Weighted cluster bounds for the Hubbard model on the honeycomb lattice at n = 1/4

Spin-½ electrons move on an infinite two-dimensional lattice with sites A and B in each cell. Each cell's bonds, with the far end's cell offset in brackets, are A–B, B–A(1,0), B–A(0,1). Each site has three bonds.

  H = −Σ_bonds t T_ij + Σ_sites U d_i,

with T_ij = Σ_σ (c†_iσ c_jσ + h.c.), n_i = n_i↑ + n_i↓ and d_i = n_i↑ n_i↓. Here t = 1 and U = 5. There are n = 1/4 electrons per site, or 1/2 per cell, and e is the ground-state energy per site. How well do clusters of 2 to 8 sites, and stars, bound e from below?

Bounds are rounded outwards (lower ones down, upper ones up), and levels are rounded down unless marked “about”; a tiny safety margin can shift even round values. Unless stated otherwise, gaps and percentages come from the printed numbers.

Single bonds. Sharing each site's terms equally among its bonds writes H as a sum of two-site operators h.
  3 per cell: h = −T_12 + (5/3)(d_1 + d_2). Its covalent and even ionic singlets form [[0, −2], [−2, 5/3]]. With N = 0 to 4 electrons the lowest levels are 0, −1, −4/3, 2/3 and 10/3.
A bond holds N = 1/2 on average, and the cheapest mixture has N = 0 and 1, with weights 1/2 and 1/2, so e ≥ 3/2 × [1/2 × (0) + 1/2 × (−1)] = −0.7500.

Stars. Give each site its own terms, with μ = −1.5, and half of each of its bonds. Its neighbours then enter through a single orbital 2, with hopping ½√(Σt²).
  Σt² = 3 × 1², so h = −√0.75 T_12 + 5 d_1 + 1.5 n_1, with lowest levels 0, 0.75 − 0.25√21 ≥ −0.3957, 3.75 − 0.25√321 ≥ −0.7292, 4.75 − 0.25√181 ≥ 1.3865 and 8 for N = 0 to 4.
So e ≥ [2 × (−0.7292) − 1.5 × 0.5]/2 = −1.1042.

Upper bounds come from trial states. Uncorrelated sites, filled at random so as to minimize just the on-site terms, have energy 0. A Hartree–Fock state in a doubled cell (local spins up to 0.04, hardly any net spin) gives e ≤ −0.5649. Separate strips holding 11/12 of the bonds, in matrix-product states of bond dimension 120, give e ≤ −0.5742. A gap is the distance from a lower bound to −0.5742, relative to the energy 0.5742 gained over the uncorrelated sites.

Anderson's clusters. Averaging a ground state over the lattice's symmetries keeps its energy and gives equivalent terms equal means. All sites are equivalent. So if a cluster operator h has the same total coefficient, for each type of term, as one cell of H − μ Σ n_i, then 2e − 0.5μ = ⟨h⟩, which is at least the lowest level λ of h over all sectors of particle number and Sᶻ. Each bound has its own best μ, and a cluster's means refer to a mixture of the lowest states of h with the right density. The table gives the lower bound on e when each total is shared equally, and when the shares are optimized. Sites are named by position, so B10 is site B of cell (1,0).
row | sites | shape | bonds | largest sector | equal weights | optimized | gap | seconds
(a) | A00 B00 A01 | path | 2 | 9 | −0.7955 | −0.7501 | 31% | <0.1
(b) | A00 B00 A01 A10 | star | 3 | 36 | −0.8661 | −0.7501 | 31% | <0.1
(c) | A01 B01 A10 B10 A11 | path | 4 | 100 | −0.7756 | −0.7252 | 26% | <0.1
(d) | A00 B00 A01 B01 A10 | tree | 4 | 100 | −0.8207 | −0.7227 | 26% | 0.1
(e) | B00 A01 B01 A10 B10 A11 | 6-ring | 6 | 400 | −0.7138 | −0.7138 | 24% | 0.1
(f) | A01 B01 A02 B10 A11 B11 | tree | 5 | 400 | −0.8340 | −0.7120 | 24% | 0.2
(g) | A00 B00 A01 B01 A10 B10 A11 | 6-ring, one dangling site | 7 | 1225 | −0.7420 | −0.7106 | 24% | 0.8
(h) | A01 B01 A02 B02 B10 A11 B11 | tree | 6 | 1225 | −0.8244 | −0.7094 | 24% | 1
(i) | A01 B01 A02 B02 B10 A11 B11 A12 | 6-ring, two dangling sites | 8 | 4900 | −0.7684 | −0.7089 | 23% | 9
(j) | A01 B01 A02 A10 B10 A11 B11 A20 | tree | 7 | 4900 | −0.8408 | −0.7084 | 23% | 4
With equal weights (b), (d), (f), (g), (h), (i) and (j) each lose to some smaller cluster. Optimized, (f) with 6 sites beats every equal-weight row. At equal size, optimized (f) beats (e), (h) beats (g) and (j) beats (i) despite having fewer bonds.

Number the sites as listed, from 1. Row (c) has bonds 12 25 34 45. Its optimized weights, at μ = −2.48, round to
  h = −1.14(T_12 + T_34)/2 − 1.86(T_25 + T_45)/2 + 1.91(d_1 + d_3)/2 + 5(d_2 + d_4)/2 + 3.09 d_5 + 0.83(n_1 + n_3)/2 + 2.53(n_2 + n_4)/2 + 1.6 n_5.
With 0, 1, 2, … electrons the lowest levels are about 0.00, −0.210, −0.210, 0.14, 0.77, 2.09, 3.69, 6.05, 9.54, 14.27, 19.92. The proved minimum gives e ≥ [−0.2103 − 2.48 × 0.5]/2 ≥ −0.7252.

Row (d) has bonds 12 23 25 34. Its optimized weights, at μ = −2.43, round to
  h = −1.32(T_12 + T_25)/2 − 1.04 T_23 − 0.64 T_34 + 2.34(d_1 + d_5)/2 + 3.96 d_2 + 2.69 d_3 + 1.01 d_4 + 0.94(n_1 + n_5)/2 + 2.04 n_2 + 1.41 n_3 + 0.47 n_4.
The levels are about 0.00, −0.230, −0.231, 0.17, 0.88, 1.95, 3.47, 5.59, 8.18, 13.10, 19.72. The proved minimum gives e ≥ [−0.2312 − 2.43 × 0.5]/2 = −0.7231. A separate certificate, not shown, has less rounded coefficients, and its own minimum over all particle numbers gives −0.7227.

Row (f) has bonds 12 23 25 45 56. Its optimized weights, at μ = −2.51, round to
  h = −1.99(T_12 + T_23 + T_45 + T_56)/4 − 1.01 T_25 + 3.23(d_1 + d_3 + d_4 + d_6)/4 + 6.77(d_2 + d_5)/2 + 1.57(n_1 + n_3 + n_4 + n_6)/4 + 3.45(n_2 + n_5)/2.
The levels are about 0.00, −0.168, −0.170, 0.13, 0.49, 1.21, 2.08, 3.22, 4.35, 6.27, 8.64, 13.82, 20.04. The proved minimum gives e ≥ [−0.1696 − 2.51 × 0.5]/2 = −0.7123. A separate certificate with less rounded coefficients gives −0.7120.

Row (j) has bonds 12 23 26 45 56 58 67. In its certificate, at μ = −2.06, h is the sum over rows of the coefficient times the average of the operators.
operators | equal share | mean at equal shares (uncertified) | optimized coefficient, rounded
T_ij, total −3:
  T_12, T_23, T_45, T_58 | 4/7 | 0.46 | −1.02
  T_26, T_56 | 2/7 | 0.87 | −1.58
  T_67 | 1/7 | 0.51 | −0.4
d_i, total 10:
  d_1, d_3, d_4, d_8 | 1/2 | 0.0006 | 1.43
  d_2, d_5 | 1/4 | 0.01 | 4.45
  d_6 | 1/8 | 0.03 | 3.44
  d_7 | 1/8 | 0.001 | 0.68
n_i, total 4.12:
  n_1, n_3, n_4, n_8 | 1/2 | 0.13 | 0.35
  n_2, n_5 | 1/4 | 0.44 | 1.98
  n_6 | 1/8 | 0.49 | 1.59
  n_7 | 1/8 | 0.13 | 0.2
The levels are about 0.00, −0.25, −0.387, −0.382, −0.341, −0.20, 0.04, 0.31, 0.73, 1.15, 1.66, 2.60, 3.67, 5.49, 8.49, 12.65, 18.24. The proved minimum gives e ≥ [−0.3868 − 2.06 × 0.5]/2 = −0.7084. Equal weights let ⟨T_26⟩ exceed ⟨T_12⟩ by 0.41, and the optimum brings both to about 0.49.

Reweighting (j) gains 0.1324, or 50% of its gap at equal weights. By the unrounded bounds of separate runs, reweighting only n_i gives 93% of that gain, only T_ij gives 49% and only d_i gives 27%. Reweighting all but n_i gives 52%, all but T_ij gives 96% and all but d_i gives 95%.

The gap 0.1342 of (j) splits among the terms of H by the difference of their uncertified means:
term | coefficient per site | mean in the bound | in the best trial state | part of the gap
T_ij | −1.5 | 0.4865 | 0.3947 | 0.138
d_i | 5 | 0.0043 | 0.0036 | −0.004

Result: −0.7084 ≤ e ≤ −0.5742, a gap of 23%. The lower bound comes from row (j), as worked above. The best mean-field energy found, −0.5649, is too high by 0.0093 to 0.1435.